Weighted cluster bounds for the ionic Hubbard model on the square lattice at n = 1

Spin-½ electrons move on an infinite two-dimensional lattice with sites A and B in each cell. Each cell's bonds, with the far end's cell offset in brackets, are A–B, B–A(1,0), B–A(0,1), B–A(1,1). Each site has four bonds.

  H = −Σ_bonds t T_ij + Σ_sites [(U/2) q_i² + ε q_i],

with T_ij = Σ_σ (c†_iσ c_jσ + h.c.) and q_i = n_i − 1. Here t = 1 and U = 10; ε = 1 on A; ε = −1 on B. There is n = 1 electron per site, and e is the ground-state energy per site. How well do clusters of 2 to 8 sites, and stars, bound e from below?

Bounds are rounded outwards (lower ones down, upper ones up), and levels are rounded down unless marked “about”. Unless stated otherwise, gaps and percentages come from the printed numbers.

Single bonds. Sharing each site's terms equally among its bonds writes H as a sum of two-site operators h.
  4 per cell (1 = A, 2 = B): h = −T_12 + 1.25(q_1² + q_2²) + 0.25 q_1 − 0.25 q_2. Its covalent and two ionic singlets form [[0, −√2, −√2], [−√2, 3, 0], [−√2, 0, 2]]. With N = 0 to 4 electrons the lowest levels are 2.5, 1.25 − 0.25√17 ≥ 0.2192, −1.1249, 1.25 − 0.25√17 ≥ 0.2192 and 2.5.
A bond holds N = 2 on average, and that level lies on the levels' lower convex hull, so e ≥ 2 × [−1.1249] = −2.2498.

Stars. Give each site its own terms and half of each of its bonds. Its neighbours then enter through a single orbital 2, with hopping ½√(Σt²).
  A: Σt² = 4 × 1², so h = −T_12 + 5 q_1² + q_1, with lowest levels 4, 2 − √5 ≥ −0.2361, −0.7212, 3 − √10 ≥ −0.1623 and 6 for N = 0 to 4.
  B: Σt² = 4 × 1², so h = −T_12 + 5 q_1² − q_1, with lowest levels 6, 3 − √10 ≥ −0.1623, −0.7212, 2 − √5 ≥ −0.2361 and 4 for N = 0 to 4.
So e ≥ [−0.7212 − 0.7212]/2 = −0.7212.

Upper bounds come from trial states. Uncorrelated sites, filled at random so as to minimize just the on-site terms, have energy 0. A Hartree–Fock state (local spins up to 0.46, hardly any net spin) gives e ≤ −0.3929. Separate strips holding 7/8 of the bonds, in matrix-product states of bond dimension 120, give e ≤ −0.3980. A gap is the distance from a lower bound to −0.3980, relative to the energy 0.3980 gained over the uncorrelated sites.

Anderson's clusters. Averaging a ground state over the lattice's symmetries keeps its energy and gives equivalent terms equal means. So if a cluster operator h has the same total coefficient, for each type of term, as one cell of H − μ Σ q_i, then 2e = ⟨h⟩, which is at least the lowest level λ of h over all sectors of particle number and Sᶻ. Each bound has its own best μ, and a cluster's means refer to a mixture of the lowest states of h with the right density. The table gives the lower bound on e when each total is shared equally, and when the shares are optimized. Sites are named by position, so B10 is site B of cell (1,0).
row | sites | shape | bonds | largest sector | equal weights | optimized | gap | seconds
(a) | A00 B00 A01 | path | 2 | 9 | −1.3210 | −1.3210 | 232% | <0.1
(b) | B00 A01 B01 A11 | 4-ring | 4 | 36 | −0.9384 | −0.9384 | 136% | <0.1
(c) | A00 B00 A01 A10 | star | 3 | 36 | −0.9773 | −0.9773 | 146% | <0.1
(d) | A00 B00 A01 B01 A11 | 4-ring, one dangling site | 5 | 100 | −0.8860 | −0.8066 | 103% | 0.2
(e) | A00 B00 A01 A10 A11 | star | 4 | 100 | −0.7872 | −0.7872 | 98% | <0.1
(f) | B00 A01 B01 A10 B10 A11 | two 4-rings | 7 | 400 | −0.8150 | −0.7290 | 83% | 0.4
(g) | A00 B00 A01 B01 A10 A11 | 4-ring, two dangling sites | 6 | 400 | −0.8111 | −0.6973 | 75% | 0.4
(h) | A00 B00 A01 B01 A10 B10 A11 | two 4-rings, one dangling site | 8 | 1225 | −0.7882 | −0.6410 | 61% | 2
(i) | B00 A01 B01 A02 B02 A11 B11 A12 | three 4-rings | 10 | 4900 | −0.7515 | −0.6095 | 53% | 10
(j) | A00 B00 A01 B01 A10 B10 A11 B11 | two 4-rings, two dangling sites | 9 | 4900 | −0.8337 | −0.5934 | 49% | 10
With equal weights (f), (g), (h) and (j) each lose to some smaller cluster. Optimized, (f) with 6 sites beats every equal-weight row. At equal size, optimized (e) beats (d), (g) beats (f) and (j) beats (i) despite having fewer bonds.

Number the sites as listed, from 1. Row (d) has bonds 12 23 25 34 45. Its optimized weights, at μ = −1.21, round to
  h = −0.67 T_12 − 2.27(T_23 + T_25)/2 − 1.06(T_34 + T_45)/2 + 0.33 q_1² + 4.67(q_3² + q_5²)/2 + 4.65 q_2² + 0.35 q_4² + 0.36 q_1 + 1.85(q_3 + q_5)/2 − 0.16 q_2 + 0.37 q_4.
With 0, 1, 2, … electrons the lowest levels are about 7.58, 2.05, −0.47, −1.47, −1.614, −1.613, −0.89, 0.05, 2.66, 6.73, 12.42. The proved minimum gives e ≥ −1.6141/2 ≥ −0.8071. A separate certificate, not shown, has less rounded coefficients, and its own minimum over all particle numbers gives −0.8066.

Row (f) has bonds 12 14 16 23 36 45 56. Its optimized weights, at μ = 0, round to
  h = −1.19(T_12 + T_14)/2 − 1.21 T_16 − 0.42(T_23 + T_45)/2 − 1.18(T_36 + T_56)/2 + 1.01(q_2² + q_4²)/2 + 3.99 q_6² + 3.99 q_1² + 1.01(q_3² + q_5²)/2 + 0.23(q_2 + q_4)/2 + 0.77 q_6 − 0.77 q_1 − 0.23(q_3 + q_5)/2.
The levels are about 10.00, 4.43, 0.89, 0.15, −0.54, −1.07, −1.458, −1.07, −0.54, 0.15, 0.89, 4.43, 10.00. The proved minimum gives e ≥ −1.4579/2 ≥ −0.7290.

Row (g) has bonds 12 23 25 26 34 46. Its optimized weights, at μ = −1.04, round to
  h = −1.32(T_12 + T_25)/2 − 1.99(T_23 + T_26)/2 − 0.69(T_34 + T_46)/2 + 0.86(q_1² + q_5²)/2 + 4.14(q_3² + q_6²)/2 + 4.86 q_2² + 0.14 q_4² + 0.65(q_1 + q_5)/2 + 1.39(q_3 + q_6)/2 − 0.18 q_2 + 0.22 q_4.
The levels are about 7.92, 2.26, −0.02, −1.08, −1.34, −1.397, −1.394, −0.91, −0.20, 0.71, 3.03, 6.50, 12.08. The proved minimum gives e ≥ −1.3966/2 = −0.6983. A separate certificate with less rounded coefficients gives −0.6973.

Row (h) has bonds 12 23 25 27 34 47 56 67. In its certificate, at μ = −0.82, h is the sum over rows of the coefficient times the average of the operators.
operators | equal share | mean at equal shares (uncertified) | optimized coefficient, rounded
T_ij, total −4:
  T_12 | 1/8 | 0.88 | −0.53
  T_23, T_25 | 1/4 | 0.60 | −1.35
  T_27 | 1/8 | 0.42 | −1.06
  T_34, T_56 | 1/4 | 0.83 | −0.32
  T_47, T_67 | 1/4 | 0.71 | −0.74
q_i² on A, total 5:
  q_1² | 1/4 | 0.08 | 0.25
  q_3², q_5² | 1/2 | 0.12 | 1.63
  q_7² | 1/4 | 0.14 | 3.12
q_i² on B, total 5:
  q_2² | 1/3 | 0.17 | 4.71
  q_4², q_6² | 2/3 | 0.12 | 0.29
q_i on A, total 1.82:
  q_1 | 1/4 | −0.02 | 0.23
  q_3, q_5 | 1/2 | −0.03 | 0.77
  q_7 | 1/4 | −0.03 | 0.82
q_i on B, total −0.18:
  q_2 | 1/3 | 0.03 | −0.49
  q_4, q_6 | 2/3 | 0.02 | 0.31
The levels are about 8.36, 2.61, −0.12, −0.72, −1.13, −1.246, −1.286, −1.282, −0.94, −0.51, 0.02, 1.14, 2.49, 6.30, 11.64. The proved minimum gives e ≥ −1.2857/2 ≥ −0.6429. A separate certificate with less rounded coefficients gives −0.6410. Equal weights let ⟨T_12⟩ exceed ⟨T_27⟩ by 0.46, and the optimum brings both to about 0.61.

Reweighting (h) gains 0.1472, or 38% of its gap at equal weights. By the unrounded bounds of separate runs, reweighting only T_ij gives 13% of that gain, only q_i² gives 13% and only q_i gives under 1%. Reweighting all but T_ij gives 15%, all but q_i² gives 14% and all but q_i gives 93%.

The gap 0.2430 of (h) splits among the terms of H by the difference of their uncertified means:
term | coefficient per site | mean in the bound | in the best trial state | part of the gap
T_ij | −2 | 0.6127 | 0.3673 | 0.491
q_i² on A | 2.5 | 0.1115 | 0.0719 | −0.099
q_i² on B | 2.5 | 0.1361 | 0.0719 | −0.161
q_i on A | 0.5 | −0.0345 | −0.0230 | 0.006
q_i on B | −0.5 | 0.0345 | 0.0230 | 0.006

Result: −0.5934 ≤ e ≤ −0.3980, a gap of 49%. The lower bound comes from row (j), by a separate certificate that is not shown. The best mean-field energy found, −0.3929, is too high by 0.0051 to 0.2005.